Zero-point isotope shift between ⁷²Ge¹²⁷I and ⁷⁴Ge¹²⁷I

The ²Π state of ⁷²Ge¹²⁷I, not rotating and with electron spin ignored, is modelled in cm⁻¹ on the whole line by

H = −0.62061 d²/dx² + V, V = 22070y² + 600y³ + 1800y⁴ − 400y⁵, y = 1 − e⁻ˣ < 1.

Here x = 1.3(r − 2.556) for a bond length r in Å, and the reduced mass 45.9055 u gives the kinetic coefficient K = 0.62061. V was fitted to B3LYP/def2-TZVPP energies from 2.33 to 2.88 Å (rms error 0.8 cm⁻¹ about its unrounded minimum) and made to keep a single well outside that range; the rounded numbers define H.

For ⁷⁴Ge¹²⁷I (reduced mass 46.7118 u) V is the same and K = 0.609897. With E(K) the lowest eigenvalue, bound Δ = E(0.62061) − E(0.609897), and the rms spread of r in ⁷²Ge¹²⁷I. All claims are about this model, not about experiment.

Bounds, including derived ones and any figure marked "at least", are rounded outwards (lower ones down, upper ones up). Percentages of Δ come from the printed bounds, and ⟨V⟩ is the printed upper bound less the kinetic energy.

Sturm's theorem gives V ≥ 22033(y + 4×10⁻⁵)² − 0.021, a Morse curve, so at each K used below

E(K) ≥ 1.00004√(22033K) − K/4 − 0.021.

This is 116.763 for ⁷²Ge¹²⁷I and 115.752 for ⁷⁴Ge¹²⁷I. The state exp(−px − be⁻ˣ) has kinetic energy Kp/2. For ⁷²Ge¹²⁷I, p = 188.22 and b = 188.7 give 58.405607 and ⟨V⟩ ≈ 58.514716, so E ≤ 116.920323, with energy variance 0.03804. For ⁷⁴Ge¹²⁷I, p = 189.82 and b = 190.3 give 57.885324 and ⟨V⟩ ≈ 58.022440, so E ≤ 115.907764, with energy variance 0.03748. From V ≥ 22000y², the next levels are at least 349.1 and 346.1. Temple's inequality subtracts 0.03804/232.18 and 0.03748/230.19, leaving the lower bounds 116.920158 and 115.907601.

Subtracting gives 0.85 ≤ Δ ≤ 1.17 with the Morse bound. But H is linear in K, so E(K) is concave, and the slope Δ/0.010713 lies between those of chords reaching a distance h further out on either side, to fictitious masses. Errors in E are then multiplied by 0.010713/h, while curvature costs more as h grows. With h = 0.09, the Morse formula gives E(0.71061) ≥ 124.933 and E(0.519897) ≥ 106.88, so

(124.933 − 116.920323)/0.09 ≤ Δ/0.010713 ≤ (115.907764 − 106.88)/0.09, or 0.95 ≤ Δ ≤ 1.08.

The table repeats this with three grades of bound on E, each also calculated at the fictitious masses. The last multiplies the trial state by a sextic in y (5 ms per mass), which gives [116.9202677, 116.9202678] and [115.9077073, 115.9077074] for the two real ones.

Δ from | Morse | Temple | Temple, 7 functions
subtraction | [0.85, 1.17] | [1.01239, 1.01273] | [1.0125603, 1.0125605]
h = 0.3 | [0.90, 1.20] | [0.90, 1.19] | [0.90, 1.19]
h = 0.09 | [0.95, 1.08] | [0.973, 1.058] | [0.973, 1.058]
h = 0.02 | [0.91, 1.11] | [1.000, 1.026] | [1.000, 1.026]
h = 0.006 | [0.72, 1.30] | [1.005, 1.020] | [1.005, 1.020]
h = 0.001 | [−0.7, 2.7] | [1.006, 1.020] | [1.0077, 1.0175]

With the Morse bound, chords at h = 0.09 narrow the width from 32% of Δ to 13%. With Temple's, subtraction (0.034% of Δ) beats the best chords (1.4%, at h = 0.001). With 7 functions, subtraction (2.0×10⁻⁵% of Δ) beats the best chords (0.97%, at h = 0.001). The table's best ends give 1.0125603 ≤ Δ ≤ 1.0125605 cm⁻¹. The harmonic rule √22070·(√0.62061 − √0.609897) = 1.014517 is too high by at least 0.0019; less the Morse term 0.010713/4 it is 1.011839, too low by at least 0.00072.

The slope dE/dK is ⟨−d²/dx²⟩. Chords to K = 0.62061 ± 0.0006, with 11 functions, put it between 94.083 and 94.13, so Heisenberg's inequality gives Var x ≥ 1/(4·94.13). In the other direction, the sum rule Σₙ(Eₙ − E₀)|x₀ₙ|² = 0.62061 gives Var x ≤ 0.62061/(E₁ − E₀). From V ≥ 22000y², E₂ ≥ 580, and Lehmann's method with 10 functions proves E₁ − E₀ ≥ 233.025. Dividing by the scale 1.3 Å⁻¹, the rms spread of r in ⁷²Ge¹²⁷I lies in [3.9642, 3.9698] pm. A grid solution has 3.9673 pm, with 0.25% of the sum rule beyond n = 1 (both uncertified). The harmonic value 3.96092 pm is too low by at least 0.0032 pm.

Gaps and ratios use the printed bounds unless stated. Intermediate decimals and uncertified values are each rounded from full precision.